Casimir bounds for V₆ as a fan of 4 triangles

Sites 1, 2, 4, 5, 6 are V³⁺ (s = 1); site 3 is V⁴⁺ (s = 1/2). H = Σ J Sᵢ·Sⱼ over 9 bonds (model values, cm⁻¹):
J = 60 on 2–3, 3–4
J = 30 on 1–2, 4–5
J = 20 on 3–6
J = 10 on 1–6, 2–6, 4–6, 5–6
Bound E₀, the lowest of its 486 energies, by splitting H into solvable pieces.

Bounds are rounded outwards (lower ones down, upper ones up). Gaps, the slack and its shares come from the printed numbers.

If H is a sum of pieces, E₀ is at least the sum of their lowest eigenvalues. S(A) sums the spins on the sites A, so S(A)² = Σ s(s+1) + 2Σ Sᵢ·Sⱼ. Two such spins of sizes a and b, coupled to c (written a ⊗ b → c), have S(A)·S(B) = [c(c+1) − a(a+1) − b(b+1)]/2. Images are under (1 5)(2 4).

Minimizing each bond, E₀ ≥ −2×30×1×(1 + 1) − 4×10×1×(1 + 1) − 2×60×(1/2)×(1 + 1) − 20×(1/2)×(1 + 1) = −340. That would need S₆·S(1…5) = −4×2 − 1 = −9, below its minimum −5.5.

A star is a site with some of its neighbours. A linear program shares the couplings among stars:
  10 S₂·S(1,3,6) ≥ −10×1×(5/2 + 1) = −35; likewise S₄·S(3,5,6)
  20 S₃·S(2,4,6) ≥ −20×(1/2)×(3 + 1) = −40
  10 S₁·S(2,6) ≥ −10×1×(2 + 1) = −30; likewise S₅·S(4,6)
  10 S₂·S(1,3) ≥ −10×1×(3/2 + 1) = −25; likewise S₄·S(3,5)
  20 S₃·S(2,4) ≥ −20×(1/2)×(2 + 1) = −30
Pairs in several pieces get their full J: 3×10 = 30 on 1–2; 2×20 + 2×10 = 60 on 2–3 (and pairs equivalent by symmetry). So E₀ ≥ −2×35 − 40 − 2×30 − 2×25 − 30 = −250. No weights do better: ⟨Sᵢ·Sⱼ⟩ = −1.75 on 1–2, 4–5; −1.25 on 1–6, 5–6; −0.75 on 2–3, 3–4; −1 on 2–6, 4–6; −0.5 on 3–6 obeys all such inequalities at this energy. But it makes S(1,2,6)² = 6 + 2×(−1.75 − 1.25 − 1) = −2, below its minimum 0.

Adding triangles:
  20 S₃·S(2,4,6) ≥ −20×(1/2)×(3 + 1) = −40
  5 S(1,2,6)² ≥ 0; likewise S(4,5,6)²
  20 S₂·S(1,3) ≥ −20×1×(3/2 + 1) = −50; likewise S₄·S(3,5)
  20 S₃·S(2,4) ≥ −20×(1/2)×(2 + 1) = −30
Pairs in several pieces get their full J: 20 + 10 = 30 on 1–2; 3×20 = 60 on 2–3 (and pairs equivalent by symmetry). Subtract the squares' s(s+1) terms, 30×2 = 60. So E₀ ≥ −40 − 2×50 − 30 − 60 = −230. Bicliques such as S(1,3)·S(2,6) gain nothing.

S(A)², S(B)² and S(A)·S(B) commute, so mixed pieces are solvable too, bonded or not:
  2.5 S(1…6)² ≥ 2.5×(1/2)×(3/2) = 1.875
  −5 S₁·S(3,4,5) + 10 S(3,4,5)² is least at 1 ⊗ 1/2 → 3/2: −5×0.5 + 10×0.75 = 5 [2 images]
  15 S₃·S(2,4,6) + 1.25 S(2,4,6)² is least at 1/2 ⊗ 3 → 5/2: 15×(−2) + 1.25×12 = −15
  5 S₁·S(2,6) + 1.25 S(2,6)² is least at 1 ⊗ 2 → 1: 5×(−3) + 1.25×6 = −7.5 [2 images]
  −20 S₃·S(1,5) + 2.5 S(1,5)² is least at 1/2 ⊗ 2 → 5/2: −20×1 + 2.5×6 = −5
  20 S₃·S(2,4) − 3.75 S(2,4)² is least at 1/2 ⊗ 2 → 3/2: 20×(−1.5) − 3.75×6 = −52.5
Pairs in several pieces get their full J: 20 + 2×5 = 30 on 1–2; 20 + 5 − 5 − 20 = 0 on 1–3; 5 − 5 = 0 on 1–4; 2×5 − 2×5 = 0 on 1–5; 2×5 = 10 on 1–6; 2×20 + 15 + 5 = 60 on 2–3; 5 + 2.5 − 7.5 = 0 on 2–4; 5 + 2×2.5 = 10 on 2–6; 15 + 5 = 20 on 3–6 (and pairs equivalent by symmetry). Subtract the squares' s(s+1) terms, 58.75×2 + 22.5×0.75 = 134.375. So E₀ ≥ 1.875 + 2×5 − 15 − 2×7.5 − 5 − 52.5 − 134.375 = −210.

Any state's mean energy bounds E₀ from above. A collinear state with 2, 4, 6 down frustrates 2–6, 4–6 and gives −4×30 − 3×10 + 2×10 = −130. In a coupled state Sᵢ acts as gᵢS(A) (projection theorem), with g = 1 at first. Joining A to B adds the energy K times the product S(A)·S(B), where K = Σ J gᵢgⱼ over the bonds between them:
  Align S(3,5) to 3/2: g = 1/3 for s = 1/2 and 2/3 for s = 1.
  S(3,5) with S₄, 3/2 ⊗ 1 → 1/2: product (0.75 − 3.75 − 2)/2 = −2.5, K = 60×(1/3) + 30×(2/3) = 40, energy −100; g scales by (3.75 − 2.5)/0.75 = 5/3 and −2/3.
  S₁ with S(3,4,5), 1 ⊗ 1/2 → 3/2: product (3.75 − 2 − 0.75)/2 = 0.5, K = 0, energy 0; g scales by (2 + 0.5)/3.75 = 2/3 and 1/3.
  S(1,3,4,5) with S₂, 3/2 ⊗ 1 → 1/2: product (0.75 − 3.75 − 2)/2 = −2.5, K = 30×(2/3) + 60×(5/27) = 280/9, energy −700/9; g scales by (3.75 − 2.5)/0.75 = 5/3 and −2/3.
  S(1…5) with S₆, 1/2 ⊗ 1 → 1/2: product (0.75 − 0.75 − 2)/2 = −1, K = 10×(10/9) + 10×(−2/3) + 20×(25/81) + 10×(−10/27) + 10×(50/81) = 1060/81, energy −1060/81.
So E₀ ≤ −100 − 700/9 − 1060/81 = −15460/81, with S = 1/2.

method | certified E₀ | relative gap to −199.10
9 bonds | ≥ −340.00 | 71%
+ 40 stars | ≥ −250.00 | 26%
+ 4 triangles | ≥ −230.00 | 16%
+ 3 bicliques | ≥ −230.00 | 16%
8 pieces as above | ≥ −210.00 | 5.5%
SDP, ⟨O†O⟩ ≥ 0 for O linear in the spins (9 moments, <0.1 s) | ≥ −291.47 | 46%
SDP, O quadratic (66 moments, <0.1 s) | ≥ −200.62 | 0.76%
collinear | ≤ −130.00 | 35%
coupled | ≤ −190.86 | 4.1%
diagonalization (blocks ≤ 30, <0.1 s) | −199.11 to −199.10 | 0

Uncertified ⟨Sᵢ·Sⱼ⟩, averaged over images, in the ground state (coupled state in brackets): −1.708 (−1.667) on 1–2, −1.016 (−0.864) on 1–6, −0.685 (−0.648) on 2–3, 0.719 (0.519) on 2–6, −0.426 (−0.309) on 3–6. The last split's slack, −199.1 + 210 = 10.9, divides among its pieces by how far their means in that state (from unrounded correlations) exceed their minima:
piece | mean | minimum | share with images
20 S₃·S(2,4) − 3.75 S(2,4)² | −47.6 | −52.5 | 45%
−5 S₁·S(3,4,5) + 10 S(3,4,5)² | 6.64 | 5 | 30%
5 S₁·S(2,6) + 1.25 S(2,6)² | −6.82 | −7.5 | 12%
15 S₃·S(2,4,6) + 1.25 S(2,4,6)² | −14.11 | −15 | 8%
−20 S₃·S(1,5) + 2.5 S(1,5)² | −4.56 | −5 | 4%
2.5 S(1…6)² | 1.875 | 1.875 | 0%
Rounding makes the shares total 99%.

Diagonalization finds S = 1/2 for the ground state. It puts other total spins, led by 3/2, above −179.90, so at least 19.2 cm⁻¹ higher.